Choosing moments to bound the energy of the anion of calicene in the Hubbard model

The neutral parent is C₈H₆, with the SMILES C1=CC(=C2C=C2)C=C1. Its eight carbons, numbered in that order, have one π orbital each, and the nine bonds are 1–2–3–4–5–6, 7–8, 1–8, 3–7 and 4–6. The Hamiltonian is H = −t Σ hᵢⱼ + U Σ nᵢ↑nᵢ↓, where hᵢⱼ = Σσ (c†ᵢσ cⱼσ + h.c.) hops along a bond. Here t = 1 and U = 6, so energies are in units of t.

E₀ is the lowest energy of this finite lattice model with nine π electrons. Which of 11 families of constraints raise a lower bound on it most cheaply?

Bounds are rounded outwards (lower ones down, upper ones up), and in the table of candidates, shares between 1.5% and 2% are rounded down. Unless stated otherwise, gaps and percentages come from the printed numbers.

The Hückel levels are −2.359, −1.816, −0.677, −0.618, 0.871, 1, 1.618 and 1.980, so nine free electrons leave an open shell, with one in the orbital at 0.871, at a total of −10.07. With the interaction, the best determinant found gives E₀ ≤ 2.2815, and a Lanczos vector of spin 1/2 over 3920 determinants gives E₀ ≤ 0.9555. Their difference, 1.3260, serves as the correlation energy.

A ground state chosen with total Sᶻ = ½ makes the matrix ⟨A†B⟩ positive semidefinite for A, B in any list of operators, and has ⟨A†(Σnᵢ − 9)⟩ = ⟨A†(Sᶻ − ½)⟩ = 0, so the least ⟨H⟩ under these conditions is a lower bound. The first list has 1, cᵢσ, nᵢ, nᵢ↑nᵢ↓, cᵢ↑cᵢ↓, the spins Sᵢ and their adjoints. Averaging over the four permutations of the atoms that preserve H leaves 188 unknown moments, and the bound is −4.0134. No state has the optimal moments found. They make atom 4 empty, single and double with probabilities p₀ = 0.000, p₁ = 1.000 and p₂ = 0.000, for which Cauchy–Schwarz limits √(⟨h₃₄⟩² + ⟨h₄₅⟩² + ⟨h₄₆⟩²) to √(8p₁)(√p₀ + √p₂) = 0.00, yet they have √(1.005² + 0.853² + 0.853²) = 1.57.

At atom 3 the equations of motion are
  [c₃↑, H] = −c₂↑ − c₄↑ − c₇↑ + 6n₃↓c₃↑,
  [n₃↓c₃↑, H] = 6n₃↓c₃↑ − (n₃↓c₂↑ − S⁻₃c₂↓ + c†₂↓c₃↑c₃↓) − (n₃↓c₄↑ − S⁻₃c₄↓ + c†₄↓c₃↑c₃↓) − (n₃↓c₇↑ − S⁻₃c₇↓ + c†₇↓c₃↑c₃↓).
They suggest some of these 11 candidates, each taken together with adjoints, spin-rotated images and i ↔ j:
- Hubbard operators: nᵢ↓cᵢ↑ on the 8 atoms
- spin-flip hops: c†ᵢ↑cⱼ↓ on the 9 bonds
- triplet pairs: cᵢ↑cⱼ↑ on the 9 bonds
- spin-dressed electrons: Sᶻᵢcⱼ↑ + S⁻ᵢcⱼ↓ on the 9 bonds
- charge-dressed electrons: nᵢcⱼ↑ on the 9 bonds
- pair-dressed holes: c†ⱼ↓cᵢ↑cᵢ↓ on the 9 bonds
- assisted hops: Σσ (nᵢ,−σ − ½)c†ᵢσ cⱼσ on the 9 bonds
- distant spin dressings: Sᶻᵢcₖ↑ + S⁻ᵢcₖ↓ on the 9 pairs i, k two bonds apart
- distant pairs: cᵢσ cₖσ′ on the 9 pairs i, k two bonds apart
- three-site operators: the spin-½ parts of c†cc, one factor per atom, on the 10 connected triples
- stationarity conditions: ⟨[H, A†B]⟩ = 0, true of any eigenstate, for A and B of the form cᵢ↑ or nᵢ↓cᵢ↑

Each round tries every candidate left. The table gives the share of the remaining gap that it closes, and in brackets the moments that it adds. Of those that close at least 2% and a third of the round's largest share, the best per added moment is kept. A row ends when its family is kept, and too large means over 3500 moments. We stop after six rounds. Figures for sets whose bounds aren't printed use unrounded values.

candidate | round 1 | round 2 | round 3 | round 4 | round 5 | round 6
Hubbard operators | 75% (78)
spin-flip hops | 1% (221) | 0% (201) | 1.8% (176) | 1% (153) | 0.2% (126) | 0.1% (114)
triplet pairs | 0.4% (67) | 0% (57) | 0% (57) | <0.1% (43) | 0% (43) | 0% (33)
spin-dressed electrons | 0% (242) | 64% (293)
charge-dressed electrons | 43% (227) | 28% (275) | 24% (420)
pair-dressed holes | 43% (204) | 7% (270) | 12% (424) | 23% (542) | 25% (670)
assisted hops | 56% (295) | 32% (258) | 2% (252) | 4% (206) | 1% (187) | 0.1% (168)
distant spin dressings | 0% (243) | 27% (298) | 24% (489) | 35% (609)
distant pairs | 0.2% (155) | 0% (137) | 1.6% (137) | 1% (137) | 0% (116) | 0% (87)
three-site operators | 0% (1270) | 8% (1524) | 25% (2030) | 47% (2213) | too large | too large
stationarity conditions | 0% (94) | 1% (69) | 1% (69) | 2% (64) | 1.8% (64) | 6% (0)

round | added | moments | largest block | seconds for the kept set | E₀ ≥ | gap/correlation energy
1 | Hubbard operators | 266 | 14 | 0.2 | −0.3077 | 95%
2 | spin-dressed electrons | 559 | 20 | 0.6 | 0.5023 | 34%
3 | charge-dressed electrons | 979 | 30 | 1.7 | 0.6107 | 26%
4 | distant spin dressings | 1588 | 39 | 7.4 | 0.7300 | 17%
5 | pair-dressed holes | 2258 | 49 | 12 | 0.7866 | 13%
6 | stationarity conditions | 2258 | 49 | 13 | 0.7959 | 12%

The spin-dressed electrons work together with the Hubbard operators: they raise the bound by under 0.001 in round 1, but by 0.8100 in round 2. Once the Hubbard operators are in, the gain from assisted hops falls from 2.771 to 0.410. Leaving one family out of the final set multiplies its gap by 5.1 (Hubbard operators), 2.9 (spin-dressed electrons), 1.68 (charge-dressed electrons), 1.51 (distant spin dressings), 1.39 (pair-dressed holes) and 1.06 (stationarity conditions).

Here are some uncertified moments of the optima found, beside the symmetry-averaged trial state's. Spin correlations are left out where the energy needn't fix them yet.

moment | round 1 | round 2 | round 6 | trial state
⟨n₁⟩ | 1.132 | 1.142 | 1.141 | 1.136
⟨n₂⟩ | 1.116 | 1.136 | 1.142 | 1.146
⟨n₃⟩ | 1.149 | 1.175 | 1.202 | 1.208
⟨n₄⟩ | 1.145 | 1.097 | 1.089 | 1.053
⟨n₅⟩ | 1.105 | 1.087 | 1.072 | 1.087
⟨n₁↑n₁↓⟩ | 0.167 | 0.185 | 0.187 | 0.185
⟨n₂↑n₂↓⟩ | 0.149 | 0.176 | 0.184 | 0.194
⟨n₃↑n₃↓⟩ | 0.191 | 0.225 | 0.254 | 0.261
⟨n₄↑n₄↓⟩ | 0.173 | 0.150 | 0.153 | 0.138
⟨n₅↑n₅↓⟩ | 0.126 | 0.115 | 0.100 | 0.106
⟨h₁₂⟩ | 0.980 | 0.990 | 0.990 | 1.034
⟨h₁₈⟩ | 0.965 | 0.961 | 0.913 | 0.872
⟨h₂₃⟩ | 0.873 | 0.862 | 0.860 | 0.870
⟨h₃₄⟩ | 0.811 | 0.837 | 0.819 | 0.750
⟨h₄₅⟩ | 0.738 | 0.674 | 0.692 | 0.820
⟨h₅₆⟩ | 0.845 | 0.599 | 0.474 | 0.175
⟨S₁·S₂⟩ | – | −0.342 | −0.334 | −0.361
⟨S₁·S₈⟩ | – | −0.309 | −0.266 | −0.244
⟨S₂·S₃⟩ | – | −0.237 | −0.195 | −0.186
⟨S₃·S₄⟩ | – | −0.210 | −0.164 | −0.131
⟨S₄·S₅⟩ | – | −0.193 | −0.218 | −0.306
⟨S₅·S₆⟩ | – | −0.163 | −0.077 | 0.189

With the multipliers checked in interval arithmetic, the families kept give 0.7959 ≤ E₀ ≤ 0.9555. For other values of U, here is the bracket with the first list and Hubbard operators, and the share of it that one more family closes.

U | 1 | 2 | 4 | 8 | 16
E₀ ≤ | −7.661 | −5.528 | −1.986 | 3.547 | 12.566
E₀ ≥ | −7.801 | −6.001 | −2.946 | 2.097 | 10.834
spin-flip hops | 0% | 0% | 0% | 0% | 0%
triplet pairs | 0% | 0% | 0% | 0% | 0%
spin-dressed electrons | 69% | 67% | 65% | 64% | 65%
charge-dressed electrons | 37% | 29% | 25% | 33% | 47%
pair-dressed holes | 31% | 24% | 11% | 5% | 3%
assisted hops | 1% | 14% | 24% | 41% | 64%
distant spin dressings | 35% | 25% | 24% | 28% | 26%
distant pairs | 0% | 0% | 0% | 0% | 0%
three-site operators | 20% | 13% | 10% | 6% | 4%
stationarity conditions | 5% | 1% | 1% | 1% | 1%